Casimir bounds for a Heisenberg magnet on a graph of six sites and seven bonds

Site i has spin sᵢ and spin vector Sᵢ (ħ = 1). Enclose the lowest eigenvalue E₀ of
  (a) H = S₁·S₂ + 2S₁·S₃ + S₂·S₃ + 2S₃·S₄ + S₃·S₅ + S₄·S₅ + S₅·S₆, with all spins 1/2
  (b) H = 2S₁·S₂ + 2S₁·S₃ + 2S₂·S₃ + 2S₃·S₄ + S₃·S₅ + S₄·S₅ + 2S₅·S₆, with all spins 1
  (c) H = 3S₁·S₂ + 3S₁·S₃ + 2S₂·S₃ + 3S₃·S₄ + 3S₃·S₅ + 3S₄·S₅ − S₅·S₆, with spin 1/2 on sites 1, 2, 3, 4 and 5; 1 on site 6

Bounds are rounded outwards (lower ones down, upper ones up). Percentages come from the rounded numbers as printed.

(a) Giving each term its own lowest eigenvalue, E₀ ≥ −27/4. Larger blocks can do better, and the addition of angular momenta solves some of them.

If the spins of two groups of sites add up to p ≥ q, the scalar product of their spin vectors is at least −q(p + 1). Allowing stars (a site with some of its neighbours), write H as the sum of the left sides in
  S₁·S₂ ≥ −(1/2)·(3/2) = −3/4
  S₃·(S₁ + S₄) ≥ −(1/2)·2 = −1
  S₃·(S₁ + S₂ + S₄ + S₅) ≥ −(1/2)·3 = −3/2
  S₅·(S₄ + S₆) ≥ −1
The shared terms add up: 1 + 1 = 2 for S₁·S₃, S₃·S₄. So E₀ ≥ −17/4 = −4.25.

Over all pairs of a group with total spin S, Σ Sᵢ·Sⱼ = [S(S+1) − Σ sᵢ(sᵢ+1)]/2. Allowing fully connected groups, write H as the sum of the left sides in
  S₅·S₆ ≥ −3/4
  S₃·(S₁ + S₄) ≥ −1
  S₁·S₂ + S₁·S₃ + S₂·S₃ ≥ (3/4 − 3·(3/4))/2 = −3/4
  S₃·S₄ + S₃·S₅ + S₄·S₅ ≥ −3/4
Here 1 + 1 = 2 for S₁·S₃, S₃·S₄. So E₀ ≥ −13/4 = −3.25.

For an upper bound, take 3a + b, where a = (1,2)(3,4)(5,6), b = (1,3)(2,4)(5,6) are products of singlets (↑↓ − ↓↑)/√2. Between two of them, Sᵢ·Sⱼ is −3/4 or 3/4 times the overlap if their bonds link i to j in an odd or even number of steps, and otherwise 0. So
  ⟨a|H|a⟩ = (3/4)(−1 − 2 − 1) = −3
  ⟨a|b⟩ = 1/2, ⟨a|H|b⟩ = (3/8)(−1 − 2 + 1 − 2 − 1) = −15/8
  ⟨b|H|b⟩ = (3/4)(−2 − 1) = −9/4
and ⟨H⟩ = [9·(−3) + 6·(−15/8) − 9/4]/[9 + 6·(1/2) + 1] = −81/26 ≤ −3.1153.

Hence −3.25 ≤ E₀ ≤ −3.1153, a gap of 4.3% of the trial energy's depth below the spectrum's mean (at 0). Numerically (uncertified) E₀ ≈ −3.1329, so the lower bound has 87% of the slack.

(b) Term by term, E₀ ≥ −24.

Allowing stars, write H as the sum of the left sides in
  2S₁·S₂ ≥ −2·1·2 = −4
  S₅·S₆ ≥ −1·2 = −2
  S₃·(S₁ + S₂ + S₄) ≥ −1·4 = −4
  S₃·(S₁ + S₂ + S₄ + S₅) ≥ −1·5 = −5
  S₅·(S₄ + S₆) ≥ −1·3 = −3
Here 1 + 1 = 2 for S₅·S₆, S₁·S₃, S₂·S₃, S₃·S₄. So E₀ ≥ −18.

Allowing fully connected groups, write H as the sum of the left sides in
  S₃·S₄ ≥ −2
  2S₅·S₆ ≥ −4
  2[S₁·S₂ + S₁·S₃ + S₂·S₃] ≥ 2(0 − 3·2)/2 = −6
  S₃·S₄ + S₃·S₅ + S₄·S₅ ≥ (0 − 3·2)/2 = −3
Here 1 + 1 = 2 for S₃·S₄. So E₀ ≥ −15.

For an upper bound, take the state with
  the singlets S₁·S₂ = S₃·S₄ = S₅·S₆ = −2
A bond between separate factors of the state gives ⟨Sᵢᶻ⟩⟨Sⱼᶻ⟩. This gives ⟨H⟩ = 2·(−2) + 2·(−2) + 2·(−2) = −12.

Hence −15 ≤ E₀ ≤ −12, a gap of 25% of the trial energy's depth below the spectrum's mean (at 0). Numerically E₀ ≈ −12.1827, so the lower bound has 94% of the slack.

(c) Term by term, E₀ ≥ −53/4.

Allowing stars, write H as the sum of the left sides in
  −S₅·S₆ ≥ −1/2
  S₁·S₂ ≥ −(1/2)·(3/2) = −3/4
  (3/2)S₁·(S₂ + S₃) ≥ −(3/2)·(1/2)·2 = −3/2
  (1/2)S₂·(S₁ + S₃) ≥ −(1/2)·(1/2)·2 = −1/2
  (3/2)S₃·(S₁ + S₂ + S₄ + S₅) ≥ −(3/2)·(1/2)·3 = −9/4
  (3/2)S₄·(S₃ + S₅) ≥ −3/2
  (3/2)S₅·(S₃ + S₄) ≥ −3/2
Here 1 + 3/2 + 1/2 = 3 for S₁·S₂; 3/2 + 3/2 = 3 for S₁·S₃, S₃·S₄, S₃·S₅, S₄·S₅; 1/2 + 3/2 = 2 for S₂·S₃. So E₀ ≥ −17/2 = −8.5.

Allowing fully connected groups, write H as the sum of the left sides in
  −S₅·S₆ ≥ −1/2
  S₁·(S₂ + S₃) ≥ −1
  2[S₁·S₂ + S₁·S₃ + S₂·S₃] ≥ 2(3/4 − 3·(3/4))/2 = −3/2
  3[S₃·S₄ + S₃·S₅ + S₄·S₅] ≥ 3(3/4 − 3·(3/4))/2 = −9/4
Here 1 + 2 = 3 for S₁·S₂, S₁·S₃. So E₀ ≥ −21/4 = −5.25.

For an upper bound, take the state with
  the singlets S₁·S₂ = S₃·S₄ = −3/4
  S₅ᶻ = 1/2, S₆ᶻ = 1
This gives ⟨H⟩ = 3·(−3/4) + 3·(−3/4) − 1/2 = −5.

Hence −5.25 ≤ E₀ ≤ −5, a gap of 5.0% of the trial energy's depth below the spectrum's mean (at 0). Numerically E₀ ≈ −5.0999, so the lower bound has 60% of the slack.